Three to six bosons with gravity and a Gaussian force in two dimensions: energy bounds

N bosons move in the two-dimensional continuum at zero total momentum, with H = Σpᵢ²/2m + Σv(rᵢⱼ) and
v(r) = −1/r − exp(−(r/2)²).
Units are ħ = m = 1. Bound the ground-state energy E for N = 3 to 6, and decide which clusters are stable.

Bounds and ranges are rounded outwards (lower ends down, upper ends up), with pair levels rounded down, and ⟨h⟩ and its terms up. Percentages come from the printed numbers, and those after ≤ are rounded up.

Pair bounds. E is at least the number of pairs times the lowest level of h = −a∇² + v. Dropping each pair's overall motion gives a = 1/(N − 1); the Hall–Post identity Σ(pᵢ − pⱼ)² = NΣpᵢ² − (Σpᵢ)² drops nothing and gives a = 2/N. From above, exp(−Σrᵢⱼ²/2Ns) gives each pair ⟨h⟩ = a/2s − √(π/2)/√s − 1/(1 + 0.5s). Percentages are gaps to the best upper bound, relative to its size.

N = 3. With a = 0.5, E ≥ 3 × (−2.923) = −8.769 (28%); with a ≈ 0.6667, E ≥ 3 × (−2.378) = −7.134 (4.3%, 0.02 s). At s = 0.244, E ≤ 3 × (1.367 − 3.428) = −6.183; a function of Σrᵢⱼ² reaches −6.636.

N = 4. With a ≈ 0.3333, E ≥ 6 × (−3.97) = −23.82 (46%); with a = 0.5, E ≥ 6 × (−2.93) = −17.58 (7.5%, 0.01 s). At s = 0.147, E ≤ 6 × (1.701 − 4.200) = −14.994; a function of Σrᵢⱼ² reaches −15.793.

N = 5. With a = 0.25, E ≥ 10 × (−4.98) = −49.80 (58%); with a = 0.4, E ≥ 10 × (−3.45) = −34.50 (9.4%, 0.02 s). At s = 0.0975, E ≤ 10 × (2.052 − 4.967) = −29.150; a function of Σrᵢⱼ² reaches −30.403.

N = 6. With a = 0.2, E ≥ 15 × (−5.99) = −89.85 (68%); with a ≈ 0.3333, E ≥ 15 × (−3.97) = −59.55 (11%, 0.02 s). At s = 0.0689, E ≤ 15 × (2.419 − 5.741) = −49.830; a function of Σrᵢⱼ² reaches −51.626.

Upper bounds from sums of K Gaussians exp(−Σcᵢⱼrᵢⱼ²), symmetrized as needed:
system | K | E ≤ | gap to the best lower bound | time
N = 3 | 1 | −6.187 | 14% | 0.02 s
N = 3 | 4 | −6.824 | 4.5% | 0.2 s
N = 3 | 12 | −6.839 | 4.3% | 0.4 s
N = 3 | 32 | −6.840 | 4.3% | 2.2 s
N = 4 | 1 | −14.99 | 16% | 0.01 s
N = 4 | 4 | −16.33 | 7.6% | 0.3 s
N = 4 | 10 | −16.36 | 7.5% | 1.4 s
N = 4 | 24 | −16.36 | 7.5% | 9.1 s
N = 5 | 1 | −29.16 | 17% | 0.03 s
N = 5 | 2 | −31.34 | 10% | 0.6 s
N = 5 | 6 | −31.54 | 9.4% | 4.2 s
N = 5 | 14 | −31.55 | 9.4% | 31 s
N = 6 | 1 | −49.83 | 18% | 0.2 s
N = 6 | 2 | −53.32 | 12% | 7.6 s
N = 6 | 4 | −53.54 | 11% | 31 s
N = 6 | 7 | −53.60 | 11% | 99 s
Temple's inequality is not used, as it needs ⟨H²⟩, which for this potential and these states diverges.

Uncertified moments, in h's lowest level / in the last trial state:
N | ⟨T⟩ | rms r | R: probability of r < R
3 | 5.052 / 4.755 | 0.7394 / 0.7259 | 0.17: 0.101 / 0.088; 0.52: 0.497 / 0.480; 1.4: 0.948 / 0.957
4 | 12.77 / 11.58 | 0.5781 / 0.5612 | 0.13: 0.101 / 0.080; 0.4: 0.494 / 0.467; 1.1: 0.948 / 0.962
5 | 25.93 / 22.96 | 0.4728 / 0.4550 | 0.1: 0.093 / 0.069; 0.33: 0.502 / 0.470; 0.91: 0.950 / 0.967
6 | 46.05 / 40.12 | 0.3989 / 0.3814 | 0.088: 0.100 / 0.072; 0.28: 0.508 / 0.472; 0.77: 0.950 / 0.970
Dividing ⟨h⟩'s excess by h's even-parity gap bounds the chance that a pair is outside that level: (−2.2800 + 2.378)/2.066 ≤ 4.8% for N = 3, (−2.726 + 2.93)/2.44 ≤ 8.4% for N = 4, (−3.155 + 3.45)/2.80 ≤ 11% for N = 5 and (−3.573 + 3.97)/3.18 ≤ 13% for N = 6.

Results. Two particles have energy in [−1.7860, −1.7859]. For N = 3, −7.134 ≤ E ≤ −6.840: it is 5.05 to 5.35 below its lowest break-up threshold. For N = 4, −17.58 ≤ E ≤ −16.36: it is 9.2 to 10.8 below its lowest break-up threshold. For N = 5, −34.50 ≤ E ≤ −31.55: it is 13.9 to 18.2 below its lowest break-up threshold. For N = 6, −59.55 ≤ E ≤ −53.60: it is 19.1 to 28.0 below its lowest break-up threshold.